Completing the square for Li₂HeH₂⁹⁺ as a piece of the body-centred cubic lattice

Nuclei 1–5, of charges 1, 3, 2, 3, 1, are fixed at (0,2,1), (1,1,0), (2,0,1), (3,1,0) and (4,2,1), in units of 0.5/√3. An electron in ℝ³, at distances r₁, …, r₅ from them, has H = −½Δ − 1/r₁ − 3/r₂ − 2/r₃ − 3/r₄ − 1/r₅ in atomic units. We bound its ground energy E from below by an inequality that holds point by point.

Bounds are rounded outwards (lower ones down, upper ones up), and the proved floor on W also leaves a small margin. Gaps, and the percentages of them closed, come from the printed numbers.

For any real vector field F, ‖∇ψ + Fψ‖² ≥ 0 shows that E is at least the infimum of W = V + ½div F − ½|F|², V being H's potential. With unit vectors uᵢ pointing away from the nuclei, div uᵢ = 2/rᵢ. So F = u₁ + 3u₂ + 2u₃ + 3u₄ + u₅ cancels V exactly, but reaches |F| = 10 far away and proves only E ≥ −50.

The point group Cs makes the sites within {1,5} and {2,4} equivalent. The distances are
site | to 1 | to 2 | to 3 | to 4 | to 5
1 | 0 | 0.5 | 0.816 | 0.957 | 1.15
2 | 0.5 | 0 | 0.5 | 0.577 | 0.957
3 | 0.816 | 0.5 | 0 | 0.5 | 0.816

Keep those cusps but let F = Σ fᵢuᵢ weaken with tᵢ = rᵢ/(rᵢ + 0.6). Then V + ½div F = Σ [(fᵢ − Zᵢ)/rᵢ + ½uᵢ·∇fᵢ], Zᵢ being the charges. Tuning the coefficients, and then searching among round ones nearby, gives
f₁ = 1 + t₁ − 3.4t₁² + 1.3t₁t₂ − 0.5t₁t₃ + 0.8t₁t₄ − 2.2t₁t₅,
f₂ = 3 − 5.3t₂ − 6.1t₂² + 2.4t₂t₁ + 3.6t₂t₃ + 4.4t₂t₄ + 1.3t₂t₅,
f₃ = 2 − 4.5t₃ − 5.1t₃² + 1.5t₃(t₁+t₅) + 3.8t₃(t₂+t₄),
and the others by symmetry. Far away every t is 1, so Σ fᵢ = 2×(−2) + 2×3.3 + 3 = 5.6 and W = −15.68. At some nearer points, in floating point, with W from the two rounded columns before it:
point | all tᵢ | all fᵢ | V + ½div F | ½F² | W
centroid | 0.51 0.36 0.38 0.36 0.51 | 0.33 2.04 1.19 2.04 0.33 | −15.891 | 2.472 | −18.363
midway 1–2 | 0.29 0.29 0.51 0.56 0.63 | 0.76 2.62 0.72 0.97 0.31 | −10.550 | 5.984 | −16.534
midway 2–3 | 0.51 0.29 0.29 0.44 0.59 | 0.26 2.39 1.54 1.41 0.14 | −15.859 | 1.287 | −17.146
midway 2–4 | 0.54 0.32 0.40 0.32 0.54 | 0.16 2.22 1.00 2.22 0.16 | −16.739 | 0.516 | −17.255
midway 1–3 | 0.40 0.32 0.40 0.52 0.60 | 0.57 2.42 1.25 1.13 0.27 | −12.388 | 5.901 | −18.289
At a nucleus W stays finite, but can depend on the direction of approach: −14.27 ± 2.82 at 1, −17.27 ± 0.14 at 2 and −15.19 ± 2.61 at 3. The lowest value that a search finds is −18.766, at the distances 0.54, 0.21, 0.67, 0.58, 0.94 from the nuclei. Points prove nothing between them, so interval arithmetic covers space, up to symmetry, with about 100000 boxes, and proves W ≥ −18.78 in all of them and beyond. Hence E ≥ −18.78.

W is concave in the coefficients, so tuning them is a convex problem. The proved floors below come from unrounded coefficients, tuned with a penalty on their size and a margin far away to spare boxes; the last column is the optimum without those, on sample points and uncertified. If ten million boxes give no proof, the penalty is raised, and the table counts only the last try. Gaps are measured from the top of −17.978 ≤ E ≤ −17.951, which 11 Sturmian shells give in 3.6 s.
terms in fᵢ | coefficients | E ≥ | gap/(−E) | boxes | time | optimum
tᵢ | 3 | −28.2 | 57% | 4000 | 0.8 s | −28.1
up to tᵢ² | 6 | −24.4 | 36% | 9000 | 0.6 s | −24.1
up to tᵢ⁴ | 12 | −21.2 | 18% | 70000 | 1.0 s | −21.0
up to tᵢ², tᵢtⱼ | 16 | −18.72 | 4.3% | 200000 | 2.7 s | −18.67
up to tᵢ³, tᵢtⱼ | 19 | −18.45 | 2.8% | 900000 | 8.1 s | −18.44
up to tᵢ⁴, tᵢtⱼ, tᵢ²tⱼ, tᵢtⱼ² | 42 | −18.19 | 1.3% | 2000000 | 19 s | −18.17

From the optimum −24.1, two more powers of tᵢ close 50% of the gap, and the products tᵢtⱼ instead close 88%. Leaving out one product and its symmetric partners lowers the optimum −18.67 to −19.81 for t₂t₃ (0.5 apart), but widens the fourth row's optimal gap by under a fifth for t₁t₂ (0.5 apart), t₁t₃ (0.816 apart), t₁t₄ (0.957 apart), t₁t₅ (1.15 apart) or t₂t₄ (0.577 apart).